Ground-state bootstrap of a chain of quartic oscillators

On the whole of ℝ³, with ħ = 1, H = ½(p_x² + p_y² + p_z²) + V and
  V = 0.5(x² + y² + z²) + 0.1(x⁴ + y⁴ + z⁴) + 0.5[(x − y)⁴ + (y − z)⁴].
Bound the ground energy E₀ on both sides.

Bounds, including derived ones, are rounded outwards (lower ones down, upper ones up). Widths and growth factors come from the printed numbers, and keep two significant digits.

Expanded, V = 0.6x⁴ − 2x³y + 3x²y² − 2xy³ + 1.1y⁴ − 2y³z + 3y²z² − 2yz³ + 0.6z⁴ + 0.5x² + 0.5y² + 0.5z². The ground state is invariant under (x, y, z) → (−x, −y, −z) and (x, z) → (z, x). The partial derivatives of V are
  V_x = 2.4x³ − 6x²y + 6xy² − 2y³ + x
  V_y = −2x³ + 6x²y − 6xy² + 4.4y³ − 6y²z + 6yz² − 2z³ + y
  V_z = −2y³ + 6y²z − 6yz² + 2.4z³ + z
Stationarity, ⟨[H, O]⟩ = 0, gives
  O = xp_x: ⟨p_x²⟩ = 2.4⟨x⁴⟩ − 6⟨x³y⟩ + 6⟨x²y²⟩ − 2⟨xy³⟩ + ⟨x²⟩
  O = yp_y: ⟨p_y²⟩ = −2⟨x³y⟩ + 6⟨x²y²⟩ − 6⟨xy³⟩ + 4.4⟨y⁴⟩ − 6⟨y³z⟩ + 6⟨y²z²⟩ − 2⟨yz³⟩ + ⟨y²⟩
  O = xp_y − yp_x: −2⟨x⁴⟩ + 3.6⟨x³y⟩ − 1.6⟨xy³⟩ − 6⟨xy²z⟩ + 6⟨xyz²⟩ − 2⟨xz³⟩ + 2⟨y⁴⟩ = 0
  O = yp_z − zp_y: 2⟨x³z⟩ − 6⟨x²yz⟩ + 6⟨xy²z⟩ − 2⟨y⁴⟩ + 1.6⟨y³z⟩ − 3.6⟨yz³⟩ + 2⟨z⁴⟩ = 0
So E₀ = ⟨ε⟩, with ε = 1.8x⁴ − 6x³y + 9x²y² − 6xy³ + 3.3y⁴ − 6y³z + 9y²z² − 6yz³ + 1.8z⁴ + x² + y² + z².

Every state has ⟨O†O⟩ ≥ 0, and the ground state also has ⟨O†[H, O]⟩ ≥ 0, as O cannot lower its energy. For O = ∂_x + W, with a polynomial W, these are ⟨P⟩ ≥ 0 and ⟨N⟩ ≥ 0, where
  P = xV_x + W² − W_x, N = ½V_xx − 2WV_x + 0.5|∇W|², and likewise in the other variables.

From below:
  O = ∂_x + 1.4x − 0.3y: P₁ = 2.4x⁴ − 6x³y + 6x²y² − 2xy³ + 2.96x² − 0.84xy + 0.09y² − 1.4
  O = ∂_y − 0.3x + 1.7y − 0.3z: P₂ = −2x³y + 6x²y² − 6xy³ + 4.4y⁴ − 6y³z + 6y²z² − 2yz³ + 0.09x² − 1.02xy + 0.18xz + 3.89y² − 1.02yz + 0.09z² − 1.7
  O = ∂_z − 0.3y + 1.4z: P₃ = −2y³z + 6y²z² − 6yz³ + 2.4z⁴ + 0.09y² − 0.84yz + 2.96z² − 1.4
  ε − 0.5P₁ − 0.5P₂ − 0.5P₃ = 0.6x⁴ − 2x³y + 3x²y² − 2xy³ + 1.1y⁴ − 2y³z + 3y²z² − 2yz³ + 0.6z⁴ − 0.525x² + 0.93xy − 0.09xz − 1.035y² + 0.93yz − 0.525z² + 2.25
This equals 1.96 + vᵀGv, where the positive pivots of G's Gaussian elimination show that it is a sum of squares:
  v = (z², yz, y², xz, xy, x², 1), G = [0.6, −1, 0.51, 0, 0.06, −0.05, −0.2625; −1, 1.98, −1, −0.06, −0.08, 0.06, 0.465; 0.51, −1, 1.1, 0.08, −1, 0.51, −0.5175; 0, −0.06, 0.08, 0.1, −0.06, 0, −0.045; 0.06, −0.08, −1, −0.06, 1.98, −1, 0.465; −0.05, 0.06, 0.51, 0, −1, 0.6, −0.2625; −0.2625, 0.465, −0.5175, −0.045, 0.465, −0.2625, 0.29], pivots ≈ 0.60, 0.31, 0.59, 0.084, 0.14, 0.066, 0.018
Hence E₀ ≥ 1.96.

From above:
  O = ∂_x + 2.34x − 0.265y + 0.067z: N₄ = −11.232x⁴ + 29.352x³y − 0.3216x³z − 31.26x²y² + 0.804x²yz + 12.54xy³ − 0.804xy²z − 1.06y⁴ + 0.268y³z − 1.08x² − 5.47xy − 0.134xz + 3y² + 3.275157
  O = ∂_y − 0.265x + 3.05y − 0.265z: N₅ = −1.06x⁴ + 15.38x³y − 1.06x³z − 39.78x²y² + 3.18x²yz + 38.932xy³ − 6.36xy²z + 3.18xyz² − 1.06xz³ − 26.84y⁴ + 38.932y³z − 39.78y²z² + 15.38yz³ − 1.06z⁴ + 3x² − 5.47xy + 0.5y² − 5.47yz + 3z² + 5.221475
  O = ∂_z + 0.067x − 0.265y + 2.34z: N₆ = 0.268xy³ − 0.804xy²z + 0.804xyz² − 0.3216xz³ − 1.06y⁴ + 12.54y³z − 31.26y²z² + 29.352yz³ − 11.232z⁴ − 0.134xz + 3y² − 5.47yz − 1.08z² + 3.275157
  −ε − 0.25N₄ − 0.18N₅ − 0.25N₆ = 1.1988x⁴ − 4.1064x³y + 0.2712x³z + 5.9754x²y² − 0.7734x²yz − 4.20976xy³ + 1.5468xy²z − 0.7734xyz² + 0.2712xz³ + 2.0612y⁴ − 4.20976y³z + 5.9754y²z² − 4.1064yz³ + 1.1988z⁴ − 1.27x² + 2.3521xy + 0.067xz − 2.59y² + 2.3521yz − 1.27z² − 2.577444
This equals −3.6 + vᵀGv:
  v = (z², yz, y², xz, xy, x², 1), G = [1.1988, −2.0532, 0.971, 0.1356, 0.053, −0.198, −0.635; −2.0532, 4.0334, −2.10488, −0.4397, 0.54, 0.053, 1.17605; 0.971, −2.10488, 2.0612, 0.2334, −2.10488, 0.971, −1.295; 0.1356, −0.4397, 0.2334, 0.396, −0.4397, 0.1356, 0.0335; 0.053, 0.54, −2.10488, −0.4397, 4.0334, −2.0532, 1.17605; −0.198, 0.053, 0.971, 0.1356, −2.0532, 1.1988, −0.635; −0.635, 1.17605, −1.295, 0.0335, 1.17605, −0.635, 1.022556], pivots ≈ 1.2, 0.52, 0.90, 0.29, 0.093, 0.098, 0.017
Hence E₀ ≤ 3.6.

Give weight 1 to x, y and z and weight 2 to each momentum. Both conditions, for all O up to a total weight, and stationarity, for products of two such O, form a semidefinite program in the moments. Its least and greatest ⟨H⟩ bound E₀, and its duals are checked exactly. The width between the bounds is relative to the zero-point energy, E₀ − min V ≈ 2.43.

constraints | free moments | lower | upper | width | seconds
⟨V⟩ with position moments only | 13 | 0 | none | — | 0.03
weight 2, without ⟨O†[H, O]⟩ ≥ 0 | 12 | 2.02 | none | — | 0.04
weight 2 (13 operators) | 12 | 2.02 | 3.11 | 0.45 | 0.07
weight 3 (32 operators) | 32 | 2.4304 | 2.470 | 0.016 | 0.2
weight 4 (71 operators) | 65 | 2.433230 | 2.43366 | 1.8×10⁻⁴ | 1
weight 5 (140 operators) | 129 | 2.43324226 | 2.43324276 | 2.1×10⁻⁷ | 7

Trial states give E₀ ≤ 2.63 (Hartree product) and E₀ ≤ 2.43324230 (24 oscillator states a variable). The bootstrap's upper bound passes the first at weight 3.

With constraints left out at weight 4, each bound's distance from the opposite end of the best interval, [2.43324226, 2.43324230], grows by the factor in brackets:

restriction | lower | upper
no product of two momenta | 2.43312 (×9.9) | 2.43373 (×1.2)
no O above weight 2 mixes variables | 2.31 (×10000) | 2.68 (×590)
⟨O†[H, O]⟩ ≥ 0 only to weight 3, stationarity kept | 2.4304 (×230) | 2.470 (×88)
no O of weight 4 acts on x or z | 2.4313 (×160) | 2.466 (×78)
no O of weight 4 acts on y | 2.43252 (×59) | 2.452 (×45)

The same constraints bound other means. The further columns are uncertified.

mean of | certified at weight 4 | a loose optimum at weight 2, without ⟨O†[H, O]⟩ ≥ 0 | Hartree product state
x² | [0.30640, 0.30657] | 0.36 | 0.25
y² | [0.26340, 0.26359] | 0.31 | 0.20
xy | [0.08442, 0.08454] | 0.071 | 0 within 10⁻⁴
xz | [0.04005, 0.04020] | 0.025 | 0 within 10⁻⁴
x⁴ | [0.27274, 0.27294] | 0.17 | 0.18
p_x² | [0.90593, 0.90619] | 0.73 | 0.99

The covariance of x and y is in [0.08442, 0.08454], so they are correlated. O = x + y + z − 0.01x³ − 0.02x²y − 0.01x²z − 0.01xz² − 0.02yz² − 0.01z³ has zero mean, ⟨O[H, O]⟩ ≤ 1.4559 and ⟨O²⟩ ≥ 1.2568, so E₁ − E₀ ≤ 1.159 (diagonalization gives 1.158). The harmonic approximation min V + ½Σω, with min V ≈ 0 and ω ≈ 1, 1, 1, gives 1.5, which is provably too low.